A Delsarte–Yudin test of the axes through a Reed–Solomon code of length 6 and dimension 3 over GF(5) as a ground state of exp(−4r²) on ℝP²³

N = 125 undirected axes in ℝ²⁴ act as classical particles. Two at an angle θ have the distance r = sin θ. The energy E sums exp(−4r²) over all 7750 pairs, and E₀ is its minimum. The candidate is the axes through the values of all polynomials of degree below 3 over GF(5) at 5 fixed points, followed by the coefficient of degree 2, with each symbol replaced by a vertex of a regular simplex in ℝ⁴ centred at 0 and the whole vector normalized.

Bounds are rounded outwards (lower ones down, upper ones up). Unlike other decimals, differences from a bound (also as percentages) use its printed value.

Words that differ in w places have the inner product 1 − (5/24)w. Any 3 symbols determine a word, so inclusion–exclusion counts its partners as 60 at w = 4, 24 at w = 5, 40 at w = 6. For axes these inner products are squared.

With t = cos²θ, a pair has f(t) = exp(4t − 4). The zonal polynomials of ℝP²³ are P₁ = (24t − 1)/23, P₂ = (728t² − 156t + 3)/575, P₃ = (1792t³ − 840t² + 84t − 1)/1035, P₄ = (78336t⁴ − 60928t³ + 13440t² − 840t + 7)/30015, P₅ = (1323008t⁵ − 1488384t⁴ + 548352t³ − 76160t² + 3360t − 21)/310155, … Decimals are calculated from unrounded values, and then rounded.
t | partners n | f | P₁ | P₂ | P₃ | P₄ | P₅
1/576 | 24 | 0.01844327 | −1/24 | 197/41472 | −5561/6718464 | 0.00018597 | −4.9631×10⁻⁵
1/36 | 60 | 0.02046808 | −1/69 | −5/3726 | 211/301806 | −13/54027 | 7.8853×10⁻⁵
1/16 | 40 | 0.02351775 | 1/46 | −5/736 | 1/736 | −19/85376 | 67/5293312
So E/N = ½ Σ n f = 1.30572. The candidate's structure factors S_k = 1 + Σ n P_k are S₁ = 0, S₂ = 30275/39744, S₃ = 1.0764, S₄ = 0.98112, S₅ = 1.0040, so it's a 1-design. Any configuration's S_k are sums of squares, and for h = Σ c_k P_k,
2E/N = 125c₀ − h(1) + Σ n (f − h) + Σ_(k≥1) c_k S_k.
A bound needs h ≤ f and c₁, c₂, … ≥ 0.

Interpolating f at its own 1/576, 1/576, 1/36, 1/36, 1/16, 1/16 gives Newton coefficients 0.01844327, 0.07377309, 0.1528056, 0.2073023, 0.2154592, 0.1768195, and h = 0.02228927 + 0.1141125 P₁ + 0.2288796 P₂ + 0.2470276 P₃ + 0.1505396 P₄ + 0.0414521 P₅. It proves E₀/N ≥ 0.9909, and misses the candidate by (c₂S₂ + c₃S₃ + c₄S₄ + c₅S₅)/2 ≈ 0.315.

With S₁ = 0 the 124 partners have the mean t = 101/2976, so Jensen's inequality suggests a tangent nearby. At t = 1/29, f = 0.02102446 and f′ = 0.08409782, so the tangent is h = 0.02162861 + 0.08059375 P₁. The slack f − h = (t − 1/29)² f⁽²⁾(ξ)/2 is nonnegative, like every derivative of f. Hence E₀/N ≥ (125c₀ − h(1))/2 ≈ (125 × 0.02162861 − 0.1022224)/2, and
1.30067 ≤ E₀/N ≤ 1.30572.

These bounds differ by 0.00505, which is 6.6% of the 0.0763 saved over random positions. Of the slack, 41.1% comes from t = 1/576, 4.5% from t = 1/36 and 54.4% from t = 1/16. The candidate is not a ground state: numerical descent reaches a verified E/N ≤ 1.30357, which is below the candidate's E/N by 0.00215, or 43% of the gap. So 1.30067 ≤ E₀/N ≤ 1.30357.